Spectral gap of a quantum graph with 14 vertices and 14 wires

The wires are AB, AD, FH of length 1; AK, BC, DM, EG, HI of length 2; BD, CE, CL, EF, FN, HJ of length 3. The Hamiltonian is −d²/dx², with ψ continuous and outgoing slopes that add up to zero at each vertex, so λ₁ = 0. Bound the gap λ₂. How far does it rise when two vertices are merged?

Bounds are rounded outwards (lower ones down, upper ones up). Percentages and ratios come from the printed bounds.

Cutting AK, BC, CE, CL, DM, EF, EG, FH, FN, HI or HJ disconnects the graph, so rearrangement compares it only with an interval of the same length 31 (Nicaise): λ₂ ≥ π²/961 ≥ 0.0102.

From above, take ψ linear on each wire, with A = −10, B = −9, C = −5, D = −10, E = 3, F = 10, G = 3, H = 11, I = 11, J = 12, K = −10, L = −5, M = −11, N = 11.

wire | ℓ | ∫ψ′² | ∫ψ | ∫ψ²
AB | 1 | 1 | −19/2 | 271/3
AD | 1 | 0 | −10 | 100
AK | 2 | 0 | −20 | 200
BC | 2 | 8 | −14 | 302/3
BD | 3 | 1/3 | −57/2 | 271
CE | 3 | 64/3 | −3 | 19
CL | 3 | 0 | −15 | 75
DM | 2 | 1/2 | −21 | 662/3
EF | 3 | 49/3 | 39/2 | 139
EG | 2 | 0 | 6 | 18
FH | 1 | 1 | 21/2 | 331/3
FN | 3 | 1/3 | 63/2 | 331
HI | 2 | 0 | 22 | 242
HJ | 3 | 1/3 | 69/2 | 397
all | 31 | 295/6 | 3 | 2314

With its mean removed, λ₂ ≤ (295/6)/(2314 − 3²/31) = 1829/86070 ≤ 0.02126.

On all such functions, ∫ψ′² − 0.018∫ψ² has the diagonal (2.476, 1.797, 1.119, 1.797, 1.119, 1.625, 0.488, 1.797, 0.488, 0.3153, 0.488, 0.3153, 0.488, 0.3153) and the off-diagonals −1.003 for ℓ = 1, −0.506 for ℓ = 2 and −0.3423 for ℓ = 3. Of its pivots 2.48, 1.39, 0.935, 0.909, 0.982, 1.51, 0.207, 1.06, 0.247, 0.097, 0.205, 0.046, −0.809, 0.056, one is negative, so these functions' gap exceeds 0.018. The rest of a general ψ vanishes at the vertices, adds its energy without a cross term, and costs at least π²/9. By Cauchy–Schwarz, 1/λ₂ ≤ 1/0.018 + 9/π², so λ₂ ≥ 0.01770. Dividing the wires into equal elements, the same two arguments give:

length | nodes | lower | upper | width/upper | time
1 | 31 | 0.020685 | 0.020730 | 0.22% | 2 ms
1/2 | 62 | 0.020691 | 0.020703 | 0.058% | 3 ms
1/4 | 124 | 0.0206931 | 0.0206959 | 0.014% | 10 ms
1/8 | 248 | 0.02069346 | 0.02069417 | 0.0034% | 50 ms

On a wire of length ℓ, a solution of energy k² is fixed by its end values, which allows an exact count. The number of levels below k² is Σ⌊kℓ/π⌋ plus the number of negative Gaussian pivots of the vertex matrix with diagonal Σ cot kℓ and off-diagonals −1/sin kℓ.

Here every kℓ is below π, so only the pivots count.

k | pivots, A to N | count
0.14385 | 17.2, 9.62, 6.43, 6.22, 6.75, 10.4, 1.39, 7.27, 1.67, 0.582, 1.35, 0.040, −60.9, 0.00011 | 1
0.14386 | 17.2, 9.62, 6.43, 6.22, 6.75, 10.4, 1.39, 7.27, 1.67, 0.582, 1.35, 0.040, −61.4, −0.00031 | 2

The count alone gives 0.0206928 ≤ λ₂ ≤ 0.0206957, and its lower bound is 2.0 times the first one. The elements' best lower and upper bounds are sharper, so in all 0.02069346 ≤ λ₂ ≤ 0.02069417.

Merging is one constraint, so the new gap lies between λ₂ and λ₃. The same count gives λ₃ ≤ 0.09387, and is repeated for seven of the 91 pairs, starting where the trial ψ differs most.

merged | trial ψ at its vertices | new λ₂ ≥ | new λ₂ ≤ | change of midpoint
J with M | 12, −11 | 0.060866 | 0.060867 | +194%
D with N | −10, 11 | 0.063964 | 0.063965 | +209%
J with L | 12, −5 | 0.035135 | 0.035136 | +70%
D with E | −10, 3 | 0.039049 | 0.039050 | +89%
E with N | 3, 11 | 0.025388 | 0.025389 | +23%
D with L | −10, −5 | 0.022250 | 0.022251 | +7.5%
F with N | 10, 11 | 0.020821 | 0.020822 | +0.62%

Among these, the largest rise is 209%, for D with N.